N-representability conditions along a potential curve: starting from 5 electrons in 5 orbitals of VO(NH₂)₃⁻

We compare three geometries.
A. VO(NH₂)₃⁻, tetrahedral at the metal. Bond lengths in Å: V–O 1.64.
B. VO(NH₂)₃⁻, tetrahedral at the metal, with its V–N9 bond stretched from 1.96 to 3.45 Å. Bond lengths in Å: V–O 1.64.
C. VO(NH₂)₃⁻, tetrahedral at the metal, with its V–N9 bond stretched from 1.96 to 4.10 Å. Bond lengths in Å: V–O 1.64.

We keep 5 electrons in 5 localized ROHF/def2-SVP orbitals of the doublet, and freeze the other 54. Filled in the mean field: 1 = σ(V–O), 2 = π(V–O). Half filled: 3 = d(V). Empty: 4 = π*(V–O), 5 = σ*(V–O).

H = Σ h_pq E_pq + ½ Σ (pq|rs)(E_pq E_rs − δ_qr E_ps), where E_pq = a_p†a_q + b_p†b_q, and a and b annihilate up and down electrons. Our bounds are for this finite model, defined by these rounded integrals, with h_pq = h_qp, (pq|rs) = (qp|rs) = (rs|pq) and all others zero. Repulsion integrals under 8 were replaced by their mean field. All energies are in millihartree. H leaves out the nuclear repulsion and the frozen electrons' energy, which change with the geometry, so only the gaps can be compared between geometries. Each integral is given at A/B/C.
h11 = −2901/−2947/−2967, h22 = −2384/−2452/−2473, h33 = −1874/−2004/−2032, h44 = −1825/−1855/−1897, h55 = −1845/−1971/−1993, h12 = 0/0/9, h13 = 10/3/5, h14 = 0/10/9, h15 = 193/192/192, h23 = 0/−8/−2, h24 = 126/114/115, h35 = 0/34/40, h45 = 0/4/5
(11|11) = 768/753/751, (11|22) = 610/602/600, (11|33) = 435/438/438, (11|44) = 466/456/459, (11|55) = 510/520/519, (22|22) = 638/624/621, (22|33) = 340/351/352, (22|44) = 396/401/405, (22|55) = 405/417/418, (33|33) = 762/771/766, (33|44) = 628/573/574, (33|55) = 595/589/585, (44|44) = 608/525/530, (44|55) = 560/518/518, (55|55) = 582/578/574
(12|12) = 54/50/50, (13|13) = 0/8/8, (14|14) = 9/10/10, (15|15) = 123/136/136, (24|24) = 85/96/99, (25|25) = 11/11/11, (34|34) = 20/21/21, (35|35) = 23/24/24, (45|45) = 16/16/16
(11|14) = 0/−10/0, (11|15) = −108/−111/−111, (11|24) = −63/−62/−63, (11|35) = 0/−13/−15, (22|13) = 0/9/10, (22|15) = −114/−114/−113, (22|24) = −113/−111/−111, (22|35) = 0/−10/−12, (33|12) = 0/0/−9, (33|13) = −10/−21/−24, (33|14) = 0/0/−9, (33|15) = 129/135/134, (33|23) = 0/8/0, (33|24) = 105/116/117, (33|34) = 0/−9/−11, (44|13) = −9/−12/−14, (44|15) = 85/68/68, (44|24) = 72/61/62, (44|35) = −11/0/0, (55|13) = 0/−10/−11, (55|15) = 71/66/64, (55|24) = 51/51/50
(12|14) = −8/−8/−8, (12|25) = −19/−17/−17, (12|45) = 10/12/12, (13|15) = 0/−14/−16, (13|24) = 0/−11/−12, (13|35) = 9/10/10, (14|25) = 0/9/9, (15|24) = 84/95/96, (23|34) = 0/8/8

We want one set of conditions that bounds the energy E of the lowest doublet well at all three geometries. Which are needed where? The variational 2-RDM (two-electron reduced density matrix) lower bound, or bootstrap, is a semidefinite program. Its unknowns are the one- and two-body moments (expectation values), and it minimizes ⟨H⟩ under conditions that the true state meets. The moments that it finds, the minimizer, need not be those of any state. They can be taken real, and averaged over spin rotations and the changes of orbitals' signs that leave H unchanged. For an open shell, averaging over rotations makes the program smaller but the bound weaker. We start with the sum rules ⟨N⟩ = 5, ⟨E_pq N⟩ = 5⟨E_pq⟩ and ⟨S²⟩ = ¾, and with ⟨O†O⟩ ≥ 0 for every O that removes two electrons (the P condition), adds two (Q) or moves one (G). At each step we try further conditions, going on to larger ones, up to a limit, if none gains much. We shortlist them by their results, and from that list keep the cheapest that lowers the largest gap at least three quarters as much as the best.

For orbital 1, say, n1 = E11, m1 = 2 − n1, q1 = n1 − 1, S1 is its spin, and z1, s1 and d1 project on zero, single and double occupation. Numbers are computed in floating point unless they are called proved. Proved bounds are rounded outwards. Unproved energies and gains can be off by 1 in their last digit, as we round them so that they add up. Working uses the printed numbers, an expectation value given without working uses the unrounded moments, and a 0 may be a small number rounded.

The upper bounds come from trial states. Their main configurations are given as the number of electrons in each orbital, with their weights rounded down.
At A, the lowest doublet eigenvector is at −7196.669, with 22100 95.5%, 11111 1.8%, 21110 0.96%, 20120 0.76%, 02102 0.54%, 12101 0.11%.
At B, the lowest doublet eigenvector is at −7597.632, with 22100 94.3%, 11111 2.1%, 21110 1.2%, 20120 1.0%, 02102 0.70%, 12101 0.13%.
At C, the lowest doublet eigenvector is at −7720.142, with 22100 94.1%, 11111 2.1%, 21110 1.3%, 20120 1.1%, 02102 0.68%, 10121 0.14%.

Step 1. P, Q and G leave gaps of 1.729, 2.844 and 2.849.

We look at A. We show a few of the moments, rounded, in units of 10⁻⁴. We mostly pick ones that differ a lot from the trial state's, or that a test below depends on.
moment | meaning | trial state | minimizer
d4 | π*(V–O) doubly occupied | 88 | 100
n4 | electrons in π*(V–O) | 466 | 503
S2·S3 | spin correlation of π(V–O) and d(V) | −13 | −153
S3·S4 | spin correlation of d(V) and π*(V–O) | 12 | 113
S3·S5 | spin correlation of d(V) and σ*(V–O) | 7 | 57
E51² | a pair from σ(V–O) to σ*(V–O) | −1390 | −1474
E41E52 | electrons from σ(V–O) to π*(V–O) and from π(V–O) to σ*(V–O) | 1312 | 1419
Against the trial state, the minimizer changes the terms of H that move no electrons by +2.65. Among the others, it saves most on moving two electrons from σ(V–O) and π(V–O) to π*(V–O) and σ*(V–O) (−1.42), then a pair from σ(V–O) to σ*(V–O) (−1.04), then a pair from π(V–O) to π*(V–O) (−0.73).

To find the numbered tests, we scan thousands of simple inequalities at the minimizer, and pick a few that it breaks, favouring short ones with a large estimated gain.

(1) W = S2·S4 − S3·S4 vanishes unless π*(V–O) has an unpaired electron. If only orbital 2 has one too, W ≥ −¾, and if only 3 has, W ≥ −¼. If both have, W is 0 in the quartet and ±½√3 in the doublets. So, rounding down, W ≥ −⅞ s4.
⟨⅞ s4 + S2·S4 − S3·S4⟩ = ⅞(303) + (−227) − 113 ≈ −75, which is impossible. The trial state gives 25.7.

We look at B.
moment | meaning | trial state | minimizer
S1·S3 | spin correlation of σ(V–O) and d(V) | −13 | 72
S2·S3 | spin correlation of π(V–O) and d(V) | −74 | −285
S3·S5 | spin correlation of d(V) and σ*(V–O) | 4 | 72
E42² | a pair from π(V–O) to π*(V–O) | −2009 | −2187
E51² | a pair from σ(V–O) to σ*(V–O) | −1576 | −1745
Against the trial state, the minimizer changes the terms of H that move no electrons by +4.08. Among the others, it saves most on moving a pair from σ(V–O) to σ*(V–O) (−2.29), then a pair from π(V–O) to π*(V–O) (−1.71), then an electron from π(V–O) to π*(V–O) (−1.59).

(2) An odd number of electrons in σ(V–O), d(V) and σ*(V–O) leaves a net spin. With Y = m1 − q3 − n5 and T = S1 − S3 + S5, Y + 2Tz is odd, so its square is at least 1, and averaging over rotations gives 3Y² + 4T² ≥ 3.
⟨Y²⟩ = ⟨1 + m1 + n5 + 2 z1 − s3 + 2 d5 − 2 m1q3 − 2 m1n5 + 2 q3n5⟩ = 10000 + 431 + 440 + 2(94) − 9982 + 2(107) − 2(−22) − 2(634) + 2(−29) = 9
⟨T²⟩ = ⟨¾ s1 + ¾ s3 + ¾ s5 − 2 S1·S3 + 2 S1·S5 − 2 S3·S5⟩ = ¾(243) + ¾(9982) + ¾(227) − 2(72) + 2(−167) − 2(72) = 7217
⟨3Y² + 4T² − 3⟩ = 3(9) + 4(7217) − 30000 = −1105, which is impossible. The trial state gives 170.

We look at C.
moment | meaning | trial state | minimizer
z2 | π(V–O) empty | 135 | 165
S1·S3 | spin correlation of σ(V–O) and d(V) | −11 | 75
S2·S3 | spin correlation of π(V–O) and d(V) | −78 | −296
S3·S4 | spin correlation of d(V) and π*(V–O) | 49 | 146
E51² | a pair from σ(V–O) to σ*(V–O) | −1549 | −1727
Against the trial state, the minimizer changes the terms of H that move no electrons by +4.03. Among the others, it saves most on moving a pair from σ(V–O) to σ*(V–O) (−2.42), then a pair from π(V–O) to π*(V–O) (−1.84), then an electron from π(V–O) to π*(V–O) (−1.70).

(3) The spin of π(V–O) can't pair fully with d(V) and π*(V–O) at once. They have spin j ≤ 1, and its product with a spin ½ is at least −(j + 1)/2. So S2·(S3 + S4) ≥ −s2.
⟨s2 + S2·S3 + S2·S4⟩ = 372 + (−296) + (−245) = −169, which is impossible. The trial state gives 47. Mixing in 169/216 ≈ 78% of the trial state would repair it, so alone it can close at most that much of the gap.

(4) The spin of d(V) can couple to π*(V–O) only while that holds one electron, and S3·S4 is −¾ in a singlet and ¼ in a triplet. So S3·S4 ≤ ¼ s4.
⟨¼ s4 − S3·S4⟩ = ¼(347) − 146 ≈ −59, which is impossible. The trial state gives 43. So alone it can close at most 59/102 ≈ 58% of the gap.

Erdahl's T1 condition is ⟨O†O + OO†⟩ ≥ 0 for any sum O of products of three annihilators. The three-body terms cancel. T2 is like T1, but for products of a creator followed by two annihilators. T2′ extends T2 by letting each of its two squares add its own single annihilators, on any of the same orbitals, to O. Three sets in braces give the orbitals for each of O's three factors. Doublet or quartet limits O to that spin. We can ask that a few orbitals have a positive reduced density matrix, with only the electron numbers and spins that the other orbitals can complete. Its higher moments are new unknowns, shared with any other condition on those orbitals.
A condition's cost is its number of Lagrange multipliers: one for an equation or inequality, and r(r + 1)/2 for each spin block with r rows, which makes 1000 for P, Q and G. Its gain is the rise in the bound when we add it and solve again.
To search for good orbitals for a type of condition, we estimate the gains of many choices at one geometry, solve with up to three of the most promising, and list the best at that geometry. Other candidates may just take the orbitals of a numbered test. In all we solve with 15 conditions, and list 11.
condition | cost | gain at A | gain at B | gain at C | largest gap
(2) alone | 1 | 0.006 | 0.162 | 0.160 | 2.689
(4) alone | 1 | 0.096 | 0.151 | 0.169 | 2.693
(3) alone | 1 | 0.025 | 0.165 | 0.171 | 2.679
density matrix of {3,4} | 15 | 0.096 | 0.157 | 0.170 | 2.687
(4) for every choice of orbitals | 20 | 0.101 | 0.179 | 0.188 | 2.665
(2) for every choice of orbitals | 30 | 0.006 | 0.162 | 0.160 | 2.689
quartet T1 | 55 | 0.064 | 0.194 | 0.189 | 2.660
T2′ on {3}†{1,5}{1,5} | 56 | 0.260 | 0.408 | 0.390 | 2.459
(1) for every choice of orbitals | 60 | 0.292 | 0.292 | 0.299 | 2.552
doublet T1 on {3}{2,4}{1,2,3,5} | 91 | 0.958 | 1.416 | 1.324 | 1.525
doublet T1 on {3}{2,4}{1,3,4,5} | 91 | 0.958 | 1.413 | 1.321 | 1.528
We keep doublet T1 on {3}{2,4}{1,2,3,5}, and the gaps become 0.771, 1.428 and 1.525.

Step 2. The largest gap is at C.
moment | meaning | trial state | minimizer
m1q3 | holes in σ(V–O) times excess electrons in d(V) | 6 | −18
S1·S3 | spin correlation of σ(V–O) and d(V) | −11 | −33
S3·S5 | spin correlation of d(V) and σ*(V–O) | 3 | 26
E31² | a pair from σ(V–O) to d(V) | −1 | −9
E42² | a pair from π(V–O) to π*(V–O) | −2109 | −2347

(5) An orbital that is empty or doubly occupied acts as a spin ½ (Anderson's pseudospin), which adding a pair flips. W = ¼[(n1 − 1)(n3 − 1) − (E13² + E31²)] is a product of the pseudospins of σ(V–O) and d(V). It is ¼ or −¾ if neither is singly occupied, and otherwise 0. So W ≤ ¼(1 − s3).
⟨¼(1 − s3) − W⟩ = ⟨¼ − ¼ q3 − ¼ s3 + ¼ m1q3 + ½ E31²⟩ = 2500 − ¼(−1) − ¼(9987) + ¼(−18) + ½(−9) = −5.5, which is impossible. The trial state gives 1.5.

Braces limit O to some orbitals.
We solve with 22 conditions, and list 10.
condition | cost | gain at A | gain at B | gain at C | largest gap
density matrix of {1,3} | 15 | 0.005 | 0.018 | 0.013 | 1.512
(5) for every choice of orbitals | 20 | 0.005 | 0.017 | 0.013 | 1.512
T2 on {1,5}†{3}{1,5} | 46 | 0.099 | 0.113 | 0.123 | 1.402
quartet T1 | 55 | 0.058 | 0.045 | 0.039 | 1.486
T2′ on {1,3}†{3}{3,5} | 81 | 0.007 | 0.019 | 0.014 | 1.511
T2′ on {1,3} | 81 | 0.002 | 0.014 | 0.008 | 1.517
density matrix of {1,3,5} | 103 | 0.324 | 0.338 | 0.357 | 1.168
T1 on {1,3,4,5} | 220 | 0.226 | 0.272 | 0.282 | 1.243
density matrices of {1,2,4}, {1,3,5} and {2,3,4} | 309 | 0.421 | 0.517 | 0.556 | 0.969
T2′ on {1,3,5}†{1,5}{1,3,5} | 510 | 0.158 | 0.149 | 0.167 | 1.358
We keep the density matrices of {1,2,4}, {1,3,5} and {2,3,4}, and the gaps become 0.350, 0.911 and 0.969.

Step 3. The largest gap is at C.
moment | meaning | trial state | minimizer
S1·S2 | spin correlation of σ(V–O) and π(V–O) | −20 | −34
S1·S4 | spin correlation of σ(V–O) and π*(V–O) | 18 | 29
S2·S5 | spin correlation of π(V–O) and σ*(V–O) | 18 | 30
E51² | a pair from σ(V–O) to σ*(V–O) | −1549 | −1655
E41E52 | electrons from σ(V–O) to π*(V–O) and from π(V–O) to σ*(V–O) | 1109 | 979

We solve with 21 conditions, and list 10.
condition | cost | gain at A | gain at B | gain at C | largest gap
quartet T1 | 55 | 0.004 | 0.040 | 0.034 | 0.935
density matrix of {1,4,5} | 103 | 0.020 | 0.057 | 0.050 | 0.919
doublet T1 on {1,5}{1,2,4,5}{2,3,4,5} | 465 | 0.013 | 0.066 | 0.060 | 0.909
T2′ on {2,4,5} | 606 | 0.004 | 0.000 | 0.000 | 0.969
T2′ on {1,4,5} | 606 | 0.000 | 0.003 | 0.001 | 0.968
density matrix of {1,2,4,5} | 750 | 0.293 | 0.372 | 0.374 | 0.595
all of T1 | 875 | 0.020 | 0.144 | 0.151 | 0.818
T2′ on {1,2,4,5}†{1,2,5}{1,2,5} | 1068 | 0.004 | 0.031 | 0.030 | 0.939
quartet T2 | 1275 | 0.006 | 0.056 | 0.060 | 0.909
T2′ on {1,2,4,5} | 2928 | 0.099 | 0.054 | 0.052 | 0.917
We keep the density matrix of {1,2,4,5}, and the gaps become 0.057, 0.539 and 0.595.

Step 4. The largest gap is at C.
moment | meaning | trial state | minimizer
S1·S2 | spin correlation of σ(V–O) and π(V–O) | −20 | −29
S1·S3 | spin correlation of σ(V–O) and d(V) | −11 | −18
S4·S5 | spin correlation of π*(V–O) and σ*(V–O) | −20 | −28
E42² | a pair from π(V–O) to π*(V–O) | −2109 | −2150
E51² | a pair from σ(V–O) to σ*(V–O) | −1549 | −1603

We solve with 9 conditions, and list 6.
condition | cost | gain at A | gain at B | gain at C | largest gap
quartet T1 | 55 | 0.000 | 0.000 | 0.000 | 0.595
T2′ on {1,3,5}†{2,4,5}{2,4,5} | 748 | 0.000 | 0.004 | 0.005 | 0.590
density matrix of {1,3,4,5} | 750 | 0.044 | 0.161 | 0.178 | 0.417
doublet T1 | 820 | 0.006 | 0.042 | 0.054 | 0.541
all of T1 | 875 | 0.006 | 0.042 | 0.054 | 0.541
T2 on {1,2,3,4,5}†{1,5}{1,3,4,5} | 2155 | 0.021 | 0.090 | 0.095 | 0.500
We keep the density matrix of {1,3,4,5}, and the gaps become 0.013, 0.378 and 0.417.

Step 5. The largest gap is at C.
moment | meaning | trial state | minimizer
q3 | excess electrons in d(V) | 5 | 0
S1·S2 | spin correlation of σ(V–O) and π(V–O) | −20 | −24
S4·S5 | spin correlation of π*(V–O) and σ*(V–O) | −20 | −24
E42² | a pair from π(V–O) to π*(V–O) | −2109 | −2143
E51² | a pair from σ(V–O) to σ*(V–O) | −1549 | −1588

We solve with 7 conditions, and list 5.
condition | cost | gain at A | gain at B | gain at C | largest gap
density matrix of {1,2,3,4} | 750 | 0.013 | 0.291 | 0.336 | 0.087
doublet T1 | 820 | 0.000 | 0.021 | 0.024 | 0.393
T2 on {1,2,3,4}†{1,2,3,4,5}{1,2,3,4,5} | 5870 | 0.000 | 0.081 | 0.080 | 0.337
T2′ on {1,2,3,4,5}†{2,4,5}{1,2,3,5} | 7140 | 0.000 | 0.240 | 0.270 | 0.147
all of T2 | 9150 | 0.000 | 0.185 | 0.204 | 0.213
We keep the density matrix of {1,2,3,4}, and the gaps become 0.000, 0.087 and 0.081.

The non-parallelity error, the largest gap less the smallest, has gone from 1.120 to 0.087. For comparison, P, Q and G would leave 0.466, 0.854 and 0.908 with all of T1 at a cost of 875, or 0.151, 0.293 and 0.304 with all of T2′ at a cost of 10455.

For the member of the multiplet with Sz = S, which S₊ annihilates, instead of the average over rotations, P, Q and G alone would cost 2795 and leave an energy gap of 0.348 at A, 0.727 at B and 0.787 at C.

For the conditions that we kept, the Lagrange multipliers write H as a constant plus terms with nonnegative expectation values (a sum-of-squares certificate, too long to print). Rounding them and the trial states, checking in exact arithmetic and rounding the result outwards proves −7196.670 ≤ E(A) ≤ −7196.669, −7597.720 ≤ E(B) ≤ −7597.631 and −7720.223 ≤ E(C) ≤ −7720.142.
Evaluating the certificate in the trial state shows where the remaining gap at B is, rounded so as to add up: 0.001 in P, 0.011 in Q, 0.002 in G, 0.048 in the density matrix of {1,2,4,5}, 0.011 in the density matrix of {1,3,4,5} and 0.014 in the density matrix of {1,2,3,4}. The other conditions have under 0.001 each.